12 repelling beads joined by 20 springs

Classical beads a to l move in a plane. Each of the springs ab, ac, ak, al, bc, bd, cd, de, df, ef, eg, fg, gh, gi, hi, hj, ij, jk, jl, kl has the energy r²/2, and each of the 66 pairs of beads adds 1/r³, r being their distance. Springs can cross. Enclose the lowest energy E₀.

Bounds are rounded outwards (lower ones down, upper ones up), the best c down, and energies in other dimensions up. Unless stated otherwise, gaps come from the printed bounds, and shares of the gap are rounded so that they add up.

For any w > 0, 1/r³ ≥ m(w) − wr²/2 with m = (5/2)(w/3)^(3/5), and equality at w = 3/r⁵. Giving each pair a weight w leaves Σ m(w) plus a quadratic form in the positions, with the matrix Ω = L − L(w), where L is the springs' graph Laplacian and L(w) that of the weights. So Ω ⪰ 0 proves E₀ ≥ Σ m(w).

Equal weights. The degrees are 4, 3, 3, 4, 3, 3, 4, 3, 3, 4, 3, 3, and det(λ − L) = λ(λ − 2)(λ − 4)⁵(λ − 6)(λ² − 6λ + 4)². Its lowest nonzero root, 0.76393, must cover the eigenvalue 12w of L(w), so w = 0.06366 (rounded down) and E₀ ≥ 16.35.

Paths. There are 20, 20, 16, 10 pairs at graph distances D = 1, 2, 3, 4. Try w = c/D⁵. By Cauchy–Schwarz a pair's r² is at most D times the sum of r² along a shortest path, so it loads each spring there by c/D⁴, shared equally among such paths. The loads, divided by c, are
ab ac ak al bd cd de df eg fg gh gi hj ij jk jl: 1 + (5/2)/16 + 3/81 + (5/2)/256 = 1.2031
bc ef hi kl: 1
Loads up to 1 keep Ω ⪰ 0, so c ≈ 0.8312. The unrounded c gives m ≈ 1.1574, 0.1447, 0.0429, 0.0181 and E₀ ≥ 26.90. Testing Ω directly allows c = 0.855, for 27.36.

Free weights. E is convex in the Gram matrix of the beads, so its minimum in 11 dimensions is easy to find, and its unrounded distances give the best w, here rounded down.
pairs | D | r | w | m | r in 2D
ab ac ak al bd cd de df eg fg gh gi hj ij jk jl | 1 | 1.337 | 0.701 | 1.0450 | 1.25–1.56
bc ef hi kl | 1 | 1.199 | 1.2 | 1.4427 | 1.09
ad aj dg gj | 2 | 2.099 | 0.0736 | 0.2703 | 2.48
be bf bk bl ce cf ck cl eh ei fh fi hk hl ik il | 2 | 2.446 | 0.0342 | 0.1706 | 1.56–3.10
ae af ah ai bg bj cg cj dh di dk dl ej fj gk gl | 3 | 2.932 | 0.0138 | 0.0990 | 2.65–3.65
ag dj | 4 | 2.968 | 0.013 | 0.0955 | 3.51
bh bi ch ci ek el fk fl | 4 | 3.353 | 0.00707 | 0.0663 | 2.21–4.39
Ω has the diagonal 0.981, 0.219, 0.219, 0.981, 0.219, 0.219, 0.981, 0.219, 0.219, 0.981, 0.219, 0.219, and exact elimination finds only the positive pivots 0.981, 0.128, 0.04, 0.330, 0.07, 0.03, 0.08, 0.01, 0.01, 0.006, 0.01. So E₀ ≥ 28.60. Weights of 14 digits (0.01 s) give 28.64, and with the best of 150 descents in 2D,
28.64 ≤ E₀ ≤ 30.64.

Relative to the upper bound, the gap is 47% with equal weights, 12% with paths, 11% with the best c and 6.5% with free weights. The relaxed optimum spans 6 dimensions (numerically), with Σx² = 14.9, 14.9, 0.719, 0.719, 0.719, 0.719 along its principal axes. The trial has Σx² = 18.2, 18.2. Of the gap, from unrounded values, 5.7% is the quadratic form Ω, and the tangents lose 94.3%, led by the rows of ab (36.2%), be (32.2%) and bc (8.4%). The best energies found in 1D (63.87) and in 3D (28.68) obey the same bound.